A wire network of seven cells at flux 1/2 per square

1 · · ·
2 3 3 4
2 5 · ·
6 7 · ·

Equal digits mark the unit squares of one cell, and thin wires follow the cells' outlines. With f = 1/2 flux quanta per square, bound the lowest eigenvalue λ of (−i d/ds − a)², where a is the vector potential along a wire and junctions are Kirchhoff. In a superconductor, λ sets the Little–Parks shift of Tc.

Bounds are rounded outwards (lower ones down, upper ones up). Percentages come from the printed bounds.

From the picture's lower left corner, the junctions are at A(0, 3), B(1, 3), C(3, 3), D(1, 2), E(2, 2), F(3, 2), G(0, 1), H(1, 1), I(2, 1), J(1, 0). A ring of length P whose flux is δ from an integer costs at least (2πδ/P)². Share out each wire's kinetic energy among rings:

cells enclosed | wires | P | flux | level | share | share×level ≥
1 | AB AB′ | 4 | 1/2 | π²/16 | 1/4 | 0.154
4 | CF CF′ | 4 | 1/2 | π²/16 | 1/4 | 0.154
5 | DE DH EI HI | 4 | 1/2 | π²/16 | 1/4 | 0.154
6 | GH GJ HJ | 4 | 1/2 | π²/16 | 1/4 | 0.154
7 | HI HJ IJ | 4 | 1/2 | π²/16 | 1/4 | 0.154
1, 2 | AB′ AG BD DH GH | 8 | 3/2 | π²/64 | 1/4 | 0.038
2, 6 | AB AG BD DH GJ HJ | 8 | 3/2 | π²/64 | 1/4 | 0.038
3, 4 | BC BD CF′ DE EF | 8 | 3/2 | π²/64 | 1/2 | 0.077
2, 3, 5 | AB AG BC CF EF EI GH HI | 10 | 5/2 | π²/100 | 1/2 | 0.049

No wire's shares may exceed 1 in all, and each wire collects share×level from every ring through it. The phase θ is for later.

wire | cells beside it | ℓ | θ = 2πf∫x dy | share used | cost per probability
AB | 1, 2 | 1 | 0 | 1 | 0.154 + 0.038 + 0.049 = 0.241
AB′ | 1 | 3 | −π | 1/2 | 0.154 + 0.038 = 0.192
AG | 2 | 2 | 0 | 1 | 0.038 + 0.038 + 0.049 = 0.125
BC | 3 | 2 | 0 | 1 | 0.077 + 0.049 = 0.126
BD | 2, 3 | 1 | −π | 1 | 0.038 + 0.038 + 0.077 = 0.153
CF | 3, 4 | 1 | −3π | 3/4 | 0.154 + 0.049 = 0.203
CF′ | 4 | 3 | −4π | 3/4 | 0.154 + 0.077 = 0.231
DE | 3, 5 | 1 | 0 | 3/4 | 0.154 + 0.077 = 0.231
DH | 2, 5 | 1 | −π | 3/4 | 0.154 + 0.038 + 0.038 = 0.230
EF | 3 | 1 | 0 | 1 | 0.077 + 0.049 = 0.126
EI | 5 | 1 | −2π | 3/4 | 0.154 + 0.049 = 0.203
GH | 2, 6 | 1 | 0 | 1 | 0.154 + 0.038 + 0.049 = 0.241
GJ | 6 | 2 | 0 | 1/2 | 0.154 + 0.038 = 0.192
HI | 5, 7 | 1 | 0 | 1 | 0.154 + 0.154 + 0.049 = 0.357
HJ | 6, 7 | 1 | −π | 3/4 | 0.154 + 0.154 + 0.038 = 0.346
IJ | 7 | 2 | −2π | 1/4 | 0.154

The cheapest wire bounds the whole, so λ ≥ 0.125, set by AG. From above, London's trial state has constant modulus. If its phase winds (0, 1, 1, 0, 1, 1, 0) times around the cells, its loop currents 2πj obey Kirchhoff's equations, with lengths as resistances and winding − flux as the source:

4j₁ − j₂ = −1/2
−j₁ + 6j₂ − j₃ − j₅ − j₆ = 1 − 1
−j₂ + 6j₃ − j₄ − j₅ = 1 − 1
−j₃ + 4j₄ = −1/2
−j₂ − j₃ + 4j₅ − j₇ = 1 − 1/2
−j₂ + 4j₆ − j₇ = 1 − 1/2
−j₅ − j₆ + 4j₇ = −1/2

Thus j ≈ (−0.1206, 0.0174, 0.0008, −0.1248, 0.1124, 0.1121, −0.0689), and Σj×(right side) ≈ 0.2694. Times 4π², over the total length 24, this gives λ ≤ 0.4432. The windings (0, 1, 1, 1, 1, 1, 0) give the next-lowest value, 0.4638.

Solving on each wire gives an exact count. The levels below k² number Σ⌊kℓ/π⌋ plus the negative pivots of the Hermitian matrix with diagonal Σ cot kℓ and off-diagonals −Σexp(iθ)/sin kℓ.

Here every kℓ is below π, so only the pivots count.

k | pivots, A to J | count
0.5838 | 1.76, 2.91, 1.35, 3.07, 3.47, 1.11, 1.44, 0.091, 0.557, 0.223 | 0
0.5839 | 1.76, 2.91, 1.35, 3.07, 3.47, 1.11, 1.43, 0.082, 0.440, −0.132 | 1

The count gives 0.34082 ≤ λ ≤ 0.34094. The rings reach 37% of that upper bound, and London's exceeds it by 30%.

The three methods at this and other fields:

flux f | rings' bound, best shares | λ | London's bound | windings
1/16 | 0.0205 | 0.0350 to 0.0351 | 0.0354 | (0, 0, 0, 0, 0, 0, 0)
1/8 | 0.0619 | 0.126 to 0.127 | 0.142 | (0, 0, 0, 0, 0, 0, 0)
3/16 | 0.0863 | 0.172 to 0.173 | 0.204 | (0, 1, 0, 0, 0, 0, 0)
1/4 | 0.113 | 0.217 to 0.218 | 0.245 | (0, 1, 1, 0, 0, 0, 0)
3/8 | 0.0986 | 0.257 to 0.258 | 0.325 | (0, 1, 1, 0, 0, 0, 1)
1/2 | 0.126 | 0.34082 to 0.34094 | 0.444 | (0, 1, 1, 0, 1, 1, 0)